Driven two-mode Jaynes–Cummings model with a Stark term: bounds on ⟨b†b⟩

A doublet (σz = ±1, σ₊ = σ₋† = |↑⟩⟨↓|) couples to untruncated oscillators a and b. In units of a's quantum,
H = a†a + 1.25b†b + σz − 0.1σz a†a + 0.3(abσ₊ + a†b†σ₋) + 0.5(σ₊ + σ₋).
Enclose ⟨b†b⟩ in the lowest of the states that H connects to |0,0,↓⟩ (no quanta in a, none in b).

Bounds are rounded outwards (lower ones down, upper ones up), and pivots are rounded down. Widths come from the printed numbers.

abσ₊ annihilates |0,0,↓⟩, and σ₊ and a†b†σ₋ alternately generate |0,0,↓⟩, |0,0,↑⟩, |1,1,↓⟩, |1,1,↑⟩, |2,2,↓⟩, …. In this chain d(n) = ⟨n|H|n⟩ and β(n) = ⟨n−1|H|n⟩², counting sites from 0.
|j,j,↓⟩: d(2j) = j + 1.25j − 1 + 0.1j = 2.35j − 1, β(2j) = 0.09j².
|j,j,↑⟩: d(2j+1) = j + 1.25j + 1 − 0.1j = 2.15j + 1, β(2j+1) = 0.25.
Thus d = −1, 1, 1.35, 3.15, 3.7, 5.3, 6.05, 7.45, … and β = 0, 0.25, 0.09, 0.25, 0.36, 0.25, 0.81, 0.25, ….

The lowest state is a trial state for H + εb†b, whose lowest level therefore obeys E(ε) ≤ E(0) + ε⟨b†b⟩. So E(0) is needed from above, and E(±ε) from below. The state ψ = (100, −24, 3) has Σψ² = 10585 and Σdψ² = −10000 + 576 + 12.15 = −9411.85, and the links subtract 2(2400√0.25 + 72√0.09) ≥ 2443.2, so ⟨H⟩ ≤ (−9411.85 − 2443.2)/10585 ≤ −1.1199. Its own value of b†b, (9)/10585 ≈ 8.50e-4, is no bound.

For ε = 0.05, d(2j) = 2.4j − 1 and d(2j+1) = 2.2j + 1. For any weight q > 0, a link can lower the energy by at most qψ(n)² + (β/q)ψ(n−1)², by a completed square. So H ≥ diag R, with R(n) = d(n) − q(n) − β(n+1)/q(n+1) and q(0) = 0. The weights q(2j) = 2j and q(2j+1) = 4 give
R(2j) = 2.4j − 1 − 2j − 0.0625 = 0.4j − 1.0625,
R(2j+1) = 2.2j + 1 − 4 − 0.045(j+1) = 2.155j − 3.045.
Beyond site 3, R(n) ≥ R(4) = −0.2625 ≥ x = −1.1201, so there the pivots of H − x, eliminated inwards by p(n) = d(n) − x − β(n+1)/p(n+1), are at least q(n). From q(4) = 4, rounding down:
p(3): 4.3201 − 0.36/4 → 4.2301
p(2): 2.5201 − 0.25/4.2301 → 2.4609
p(1): 2.1201 − 0.09/2.4609 → 2.0835
p(0): 0.1201 − 0.25/2.0835 → 0.0001
All are positive, so E(0.05) ≥ −1.1201.

For ε = −0.05, d(2j) = 2.3j − 1 and d(2j+1) = 2.1j + 1. The same q gives R(2j) = 0.3j − 1.0625 and R(2j+1) = 2.055j − 3.045. Beyond site 3, R(n) ≥ R(4) = −0.4625 ≥ x = −1.1202, and from q(4) = 4:
p(3): 4.2202 − 0.36/4 → 4.1302
p(2): 2.4202 − 0.25/4.1302 → 2.3596
p(1): 2.1202 − 0.09/2.3596 → 2.082
p(0): 0.1202 − 0.25/2.082 → 0.0001
So E(−0.05) ≥ −1.1202.

Hence ⟨b†b⟩ ≥ (−1.1201 + 1.1199)/0.05 = −0.004 (which is trivial) and ⟨b†b⟩ ≤ (−1.1199 + 1.1202)/0.05 = 0.006. With more digits in the energies, and ⟨b†b⟩ ≈ 8.56e-4 as the scale:
last site kept | ε | lower | upper | width/⟨b†b⟩
1 | ±0.1 | −0.025 | 0.025 | 58
1 | ±0.01 | −0.25 | 0.25 | 584
1 | ±0.001 | −2.43 | 2.43 | 5678
3 | ±0.1 | 0.000809 | 0.000905 | 0.11
3 | ±0.01 | 0.00074 | 0.00097 | 0.27
3 | ±0.001 | −0.0003 | 0.0020 | 2.7
5 | ±0.1 | 0.000820 | 0.000895 | 0.088
5 | ±0.01 | 0.0008520 | 0.0008595 | 0.0088
5 | ±0.001 | 0.0008552 | 0.0008563 | 0.0013

The curvature −E″(0) ≈ 7.4e-4 adds about 7.4e-4|ε| to the width at small ε, while errors in the energies are divided by |ε|. From the row with last site 5 and ε = ±0.001, 0.0008552 ≤ ⟨b†b⟩ ≤ 0.0008563.